Quantum bond vibrations in a C₁₂H₁₀ skeleton with one five-membered ring and one seven-membered ring

In a Su–Schrieffer–Heeger model without Coulomb terms, 12 π electrons in all, each of spin ½, move on 12 carbon atoms, bonded along 1–2–3–4–5–6–7–8–9–10–11–12–3, 5–9. The one-electron matrix h has −t on each of the 13 bonds, and each t is the coordinate of its own untruncated oscillator, with the potential (t − 1)²/κ and the quantum ω. In units of an unstrained bond's hopping, κ = 0.8 and ω = 0.05. Enclose the ground energy E, counted from the free oscillators' zero-point energy.

Bounds are rounded outwards (lower ones down, upper ones up), and both terms of a bond's energy are rounded so as to lower it. The tables' gaps come from the printed numbers.

At t = 1, det(x + h) = (x − 1)(x + 2)(x¹⁰ − x⁹ − 10x⁸ + 8x⁷ + 33x⁶ − 19x⁵ − 42x⁴ + 14x³ + 18x² − 2x − 2). The occupied Hückel levels are −2.341, −1.863, −1.448, −1.000, −0.830, −0.419, which before rounding give −15.804. A Lewis structure that doubles 1–2, 3–12, 4–5, 6–7, 8–9, 10–11, at t = 1.8, gives E ≤ −6·2.8 = −16.8.

At any geometry the electrons' energy is at least −tr|X|, with X = h − μ, and tr|X| ≤ tr(A + XA⁻¹X)/2 for every matrix A > 0. That is quadratic in the t's, so H lies above a set of softened harmonic oscillators. For μ = 0 and a diagonal A, each atom adds −A/2. A bond gains −ct², with c the mean of 1/A on its two atoms, and its ground energy is −c/(1 − κc) + (ω/2)(√(1 − κc) − 1).
A = 2.3, as in McClelland's bound, gives E ≥ −12·1.15 − 13(0.6667 + 0.0049) = −22.5308. Better, take A = 1.7 on the one atom with one bond, 2.2 on the eight atoms with two bonds and 2.6 on the three atoms with three bonds:
one bond of type 1–2: c = 195/374, 1 − κc = 109/187, energy −0.8945 − 0.006
four bonds of type 2–2: c = 5/11, 1 − κc = 7/11, energy −0.7143 − 0.0051
seven bonds of type 2–3: c = 60/143, 1 − κc = 95/143, energy −0.6316 − 0.0047
one bond of type 3–3: c = 5/13, 1 − κc = 9/13, energy −0.5556 − 0.0042
So E ≥ −(1·1.7 + 8·2.2 + 3·2.6)/2 − 1·0.9005 − 4·0.7194 − 7·0.6363 − 1·0.5598 = −22.342.

From above, relaxing the bonds to t = 1 + κp, with p the bond order, moves the levels to −3.41, −2.73, −2.21, −1.63, −1.26, −0.69, at an elastic cost of 4.032. From the unrounded levels, that determinant gives E ≤ −19.813, and mixing in states with one phonon and one electron–hole pair gives E ≤ −19.838 (20 ms). The unrounded levels' HOMO–LUMO gap goes from 0.813 to 1.312. The tables give upper minus lower bound relative to the upper bound's gain over Hückel, here 4.034. The choice A = |X|, with μ at the Fermi level, makes the inequality exact at one geometry. At the relaxed one its diagonal is 1.64, 2.07, 2.25, 1.85, 2.25, 1.89, 2.00, 1.89, 2.24, 1.89, 2.00, 1.89. The first two rows are worked above, and each later bound is a separate certificate with a full matrix A.
A | E ≥ | gap
a number | −22.5308 | 67%
by number of bonds | −22.342 | 62%
|X| with every t ≈ 1.49 | −20.159 | 8.0%
|X| at the relaxed geometry | −19.922 | 2.1%
optimized (50 ms) | −19.921 | 2.1%

At the relaxed geometry the comparison potential touches the true one and is convex, so for classical nuclei that geometry is the global minimum (to 10⁻⁶ in energy). The optimized A leaves frequencies of 0.51, 0.53, 0.56, 0.61, 0.62, 0.64, 0.66, 0.71, 0.75, 0.76, 0.78, 0.81, 0.83 times ω. Against the determinant it loses 0.108, 1.1% of that in the potential's minimum and 98.9% in zero-point energy, while the phonon admixture gains 0.025. Uncertified:
bonds | Hückel p | relaxed t | mean t in the lower bound
1–2 | 0.90 | 1.75 | 1.74
2–3 | 0.42 | 1.27 | 1.28
3–4 | 0.60 | 1.50 | 1.49
3–12 | 0.58 | 1.48 | 1.47
4–5 | 0.60 | 1.49 | 1.49
5–6, 9–10 | 0.59 | 1.48 | 1.47
5–9 | 0.40 | 1.28 | 1.29
6–7 | 0.66 | 1.53 | 1.52
7–8, 10–11 | 0.65 | 1.52 | 1.52
8–9 | 0.59 | 1.48 | 1.48
11–12 | 0.66 | 1.52 | 1.52

one change | range of relaxed t | E ≥, relaxed A | E ≥, optimized A | E ≤ | gap
ω = 0.03 | as above | −19.879 | −19.878 | −19.828 | 1.2%
ω = 0.3 | as above | −20.461 | −20.423 | −19.943 | 12%
ω = 0.5 | as above | −20.893 | −20.798 | −20.013 | 19%
ω = 1 | as above | −21.972 | −21.669 | −20.153 | 35%
κ = 0.1 | 1.04 to 1.09 | −16.319 | −16.319 | −16.306 | 2.6%
κ = 0.2 | 1.08 to 1.18 | −16.834 | −16.833 | −16.809 | 2.4%
κ = 0.3 | 1.11 to 1.28 | −17.348 | −17.348 | −17.313 | 2.3%
κ = 1.2 | 1.38 to 2.14 | −21.989 | −21.985 | −21.865 | 2.0%
κ = 1.5 | 1.44 to 2.43 | unstable | −23.545 | −23.390 | 2.0%